A ladder of bounds on the lowest ¹A₁, ³B₁ and ¹B₁ levels of He₂H₂⁴⁺ (regular tetrahedron, R = 1.5 bohr)

Two electrons move in the continuum around fixed nuclei: He(1), He(2), H(1) and H(2) form a regular tetrahedron of edge R, where R = 1.5. In atomic units Ĥ = h₁ + h₂ + 1/r₁₂, with h = −∇²/2 − 2/r_He(1) − 2/r_He(2) − 1/r_H(1) − 1/r_H(2). Energies omit the nuclear repulsion, 1/1.5 + 4·2/1.5 + 4/1.5 ≈ 8.667. The point group is C2v, with He(1) at (0.75, 0, 0.35), He(2) at (−0.75, 0, 0.35), H(1) at (0, −0.75, −0.71) and H(2) at (0, 0.75, −0.71). In each of the sectors ¹A₁ (totally symmetric), ³B₁ (transforming like x) and ¹B₁, the levels are E₀ ≤ E₁ ≤ …, with each multiplet counted once. Enclose E₀.

Bounds are rounded outwards (lower ones and ρ down, upper ones up). Percentage gaps come from the printed numbers.

The simplest bound unites the centres. With the hydrogen-like g_A = −∇²/2 − 6/r_A, h = (1/3)g_He(1) + (1/3)g_He(2) + (1/6)g_H(1) + (1/6)g_H(2), so dropping the repulsion and filling each g's shells gives at least −36 for singlets (1s²) and −22.5 for triplets (1s 2s). The states of h below −0.87 are counted by the eigenvalues above 1 of its Birman–Schwinger kernel. Expanding that in 2024 Sturmians, with a bound on the rest, shows that eigenvalue number 30 is at most 0.95, so there are only 29: 12×a₁ + 7×b₁ + 7×b₂ + 3×a₂. Gaussian orbitals |i⟩ approximate those, and 4×a₁ + 2×b₁ + b₂ + a₂ more allow for correlation. Bounds on their residuals prove h ≥ Σ eᵢ|i⟩⟨i| − 0.87(1 − P), where P projects on all 37. These are the main ones used below, with their radius about the centre of charge, their mean inverse distance from each kind of centre (which shows where they sit) and their e:

orbital | √⟨r²⟩ | ⟨1/r_He(1)⟩ | ⟨1/r_H(1)⟩ | e
1a₁ | 0.962 | 1.33 | 0.80 | −5.133
1b₁ | 1.16 | 1.46 | 0.66 | −4.097
2a₁ | 1.34 | 0.81 | 1.02 | −3.294
3a₁ | 2.1 | 0.61 | 0.52 | −2.220
2b₁ | 2.0 | 0.63 | 0.61 | −2.009
3b₁ | 2.6 | 0.56 | 0.40 | −1.728

¹A₁ has 16·17/2 (a₁⊗a₁) + 9·10/2 (b₁⊗b₁) + 8·9/2 (b₂⊗b₂) + 4·5/2 (a₂⊗a₂) = 227 configurations. ³B₁ has 16·9 (a₁⊗b₁) + 8·4 (b₂⊗a₂) = 176 configurations. ¹B₁ has 16·9 (a₁⊗b₁) + 8·4 (b₂⊗a₂) = 176 configurations. Without repulsion a configuration has its bare energy, the sum of its e. A state with an electron outside P is only known to lie above −5.133 − 0.87 = −6.003, a ceiling on every bound from these orbitals. Bazley's projection restores part of the repulsion: by Cauchy–Schwarz, 1/r₁₂ is at least the operator that is (Q r₁₂ Q)⁻¹ on a set Q of configurations and 0 elsewhere, so that replacement lowers every level.

Alone in Q, a configuration is lifted by 1/⟨r₁₂⟩, which is less than its true ⟨1/r₁₂⟩, while the others stay at their bare energies. The lowest few are:

sector | configuration | bare | ⟨r₁₂⟩ | bare + 1/⟨r₁₂⟩ | ⟨1/r₁₂⟩
¹A₁ | (1a₁)² | −5.133 − 5.133 = −10.266 | 1.220 | −9.45 | 1.07
¹A₁ | 1a₁ 2a₁ | −5.133 − 3.294 = −8.427 | 1.435 | −7.73 | 0.908
¹A₁ | (1b₁)² | −4.097 − 4.097 = −8.194 | 1.417 | −7.49 | 1.03
¹A₁ | 1a₁ 3a₁ | −5.133 − 2.220 = −7.353 | 2.112 | −6.88 | 0.653
³B₁ | 1a₁ 1b₁ | −5.133 − 4.097 = −9.230 | 1.653 | −8.63 | 0.680
³B₁ | 1b₁ 2a₁ | −4.097 − 3.294 = −7.391 | 1.750 | −6.82 | 0.651
³B₁ | 1a₁ 2b₁ | −5.133 − 2.009 = −7.142 | 2.125 | −6.67 | 0.555
³B₁ | 1a₁ 3b₁ | −5.133 − 1.728 = −6.861 | 2.526 | −6.47 | 0.472
¹B₁ | 1a₁ 1b₁ | −5.133 − 4.097 = −9.230 | 1.023 | −8.25 | 1.32
¹B₁ | 1b₁ 2a₁ | −4.097 − 3.294 = −7.391 | 1.676 | −6.79 | 0.778
¹B₁ | 1a₁ 2b₁ | −5.133 − 2.009 = −7.142 | 2.099 | −6.67 | 0.620
¹B₁ | 1a₁ 3b₁ | −5.133 − 1.728 = −6.861 | 2.510 | −6.46 | 0.526

With Q made of all configurations of the lowest orbitals (43 s in all), each sector's first two levels are bounded as follows:

orbitals | size of Q in ¹A₁ | E₀ ≥ | E₁ ≥ | size of Q in ³B₁ | E₀ ≥ | E₁ ≥ | size of Q in ¹B₁ | E₀ ≥ | E₁ ≥
1 | 1 | −9.447 | −8.427 | 0 | −9.230 | −7.391 | 0 | −9.230 | −7.391
2 | 2 | −9.416 | −8.427 | 1 | −8.625 | −7.391 | 1 | −8.253 | −7.391
3 | 4 | −9.406 | −7.736 | 2 | −8.625 | −7.142 | 2 | −8.242 | −7.142
4 | 5 | −9.401 | −7.732 | 2 | −8.625 | −7.142 | 2 | −8.242 | −7.142
6 | 12 | −9.379 | −7.728 | 4 | −8.608 | −7.142 | 4 | −8.226 | −7.142
9 | 17 | −9.378 | −7.720 | 10 | −8.605 | −6.861 | 10 | −8.213 | −6.861
13 | 34 | −9.372 | −7.699 | 21 | −8.601 | −6.803 | 21 | −8.196 | −6.795
29 | 140 | −9.363 | −7.690 | 105 | −8.594 | −6.796 | 105 | −8.182 | −6.790
33 | 183 | −9.342 | −7.683 | 136 | −8.582 | −6.791 | 136 | −8.164 | −6.785
37 | 227 | −9.332 | −7.671 | 176 | −8.575 | −6.781 | 176 | −8.118 | −6.778

For a normalized ψ of K symmetrized correlated Gaussians, λ = ⟨Ĥ⟩ is an upper bound and r = (Ĥ − λ)ψ is the residual. If λ < ρ ≤ E₁, then (Ĥ − E₀)(Ĥ − ρ) ≥ 0, which gives Temple's E₀ ≥ λ − ‖r‖²/(ρ − λ). Even with half its kinetic energy, h is certified to stay above −7.3. So with T the electrons' kinetic energy and any s > 0, Ĥ + c ≥ (T + s)/2 for c = 14.6 + s/2. Dividing the product by Ĥ + c discounts the residual's short wavelengths, and gives the weighted bound E₀ ≥ λ − μ(ρ + c)/(ρ − λ) for a certified μ ≥ 2⟨r|(T + s)⁻¹|r⟩. Both norms are rounded up far enough to cover the rounding of λ.

¹A₁ has ρ = −7.671, s = 2 and c = 15.6:

K | λ | ‖r‖² | μ | Temple's bound | weighted bound | seconds
2 | −9.172 | 7.38 | 0.235 | −14.09 | −10.414 | 0.2
4 | −9.238 | 5.34 | 0.110 | −12.65 | −9.795 | 0.4
8 | −9.271 | 3.48 | 0.0411 | −11.45 | −9.475 | 0.9
16 | −9.2869 | 1.69 | 0.00736 | −10.34 | −9.3231 | 2.0
32 | −9.28936 | 0.728 | 0.00122 | −9.740 | −9.29534 | 4.6
64 | −9.289784 | 0.360 | 0.000124 | −9.513 | −9.290392 | 14
128 | −9.2898241 | 0.181 | 1.63×10⁻⁵ | −9.402 | −9.2899040 | 43

In the last row ρ − λ = 1.6188241, so the weighted bound subtracts 1.63×10⁻⁵·7.929/1.6188241 ≤ 0.0000799.

³B₁ has ρ = −6.781, s = 2 and c = 15.6:

K | λ | ‖r‖² | μ | Temple's bound | weighted bound | seconds
2 | −8.449 | 9.50 | 0.225 | −14.15 | −9.639 | 0.1
4 | −8.520 | 6.31 | 0.0848 | −12.15 | −8.951 | 0.3
8 | −8.549 | 4.47 | 0.0263 | −11.08 | −8.681 | 0.6
16 | −8.5588 | 1.95 | 0.00480 | −9.66 | −8.5827 | 1.4
32 | −8.56056 | 0.677 | 0.000641 | −8.941 | −8.56374 | 3.5
64 | −8.560778 | 0.279 | 7.19×10⁻⁵ | −8.718 | −8.561135 | 13
128 | −8.5608012 | 0.149 | 1.01×10⁻⁵ | −8.6446 | −8.5608513 | 43

In the last row ρ − λ = 1.7798012, so the weighted bound subtracts 1.01×10⁻⁵·8.819/1.7798012 ≤ 0.0000501.

¹B₁ has ρ = −6.778, s = 2 and c = 15.6:

K | λ | ‖r‖² | μ | Temple's bound | weighted bound | seconds
2 | −7.904 | 8.25 | 0.258 | −15.24 | −9.926 | 0.1
4 | −7.981 | 5.70 | 0.111 | −12.72 | −8.795 | 0.3
8 | −8.017 | 3.80 | 0.0407 | −11.09 | −8.307 | 0.5
16 | −8.0341 | 1.97 | 0.00967 | −9.61 | −8.1021 | 1.3
32 | −8.0375 | 1.10 | 0.00151 | −8.911 | −8.0481 | 3.7
64 | −8.03806 | 0.506 | 0.000175 | −8.440 | −8.03929 | 13
128 | −8.038118 | 0.191 | 2.82×10⁻⁵ | −8.190 | −8.038316 | 42

In the last row ρ − λ = 1.260118, so the weighted bound subtracts 2.82×10⁻⁵·8.822/1.260118 ≤ 0.000198.

Here are the lower bounds together. In brackets is each one's gap to the best upper bound, relative to the ionization energy (the ion's ground energy, from a separate trial function, less this level's upper bound: −5.131 + 9.289 = 4.158 for ¹A₁, −5.131 + 8.560 = 3.429 for ³B₁, −5.131 + 8.038 = 2.907 for ¹B₁).

method | ¹A₁ | ³B₁ | ¹B₁
united centres | −36 (642%) | −22.5 (407%) | −36 (962%)
bare | −10.266 (23%) | −9.230 (20%) | −9.230 (41%)
Bazley, one configuration | −9.447 (3.8%) | −8.625 (1.9%) | −8.253 (7.4%)
Bazley, 37 orbitals | −9.332 (1.0%) | −8.575 (0.41%) | −8.118 (2.7%)
Temple | −9.402 (2.7%) | −8.6446 (2.4%) | −8.190 (5.2%)
weighted | −9.2899040 (0.0019%) | −8.5608513 (0.0015%) | −8.038316 (0.0068%)
E₀ ∈ | [−9.2899040, −9.2898241] | [−8.5608513, −8.5608012] | [−8.038316, −8.038118]

³B₁ − ¹A₁ is in [0.7289728, 0.7291028], and the first row whose bound on ³B₁ proves that order is "bare". ¹B₁ − ¹A₁ is in [1.2515081, 1.2517860], and the first row whose bound on ¹B₁ proves that order is "bare". Adding at least 8.666 for the centres puts ¹A₁ above −0.624, at least 3.376 above separated ground-state He⁺ + He⁺ + H⁺ + H⁺ (−2 − 2 = −4). Adding at least 8.666 for the centres puts ³B₁ above 0.105, at least 4.105 above separated ground-state He⁺ + He⁺ + H⁺ + H⁺. The lowest triplet is ³B₁, as the same methods give ³A₁ ≥ −7.798, ³B₂ ≥ −7.563 and ³A₂ ≥ −6.557. The last trial functions have these means, which are not bounds (Σ runs over the electrons, and equivalent centres are averaged):

state | kinetic energy | r₁₂ | 1/r₁₂ | Σ1/r_He(1) | Σ1/r_H(1)
¹A₁ | 3.362 | 1.40 | 0.888 | 2.587 | 1.595
³B₁ | 4.689 | 1.72 | 0.648 | 2.754 | 1.441
¹B₁ | 4.041 | 1.24 | 1.063 | 2.537 | 1.497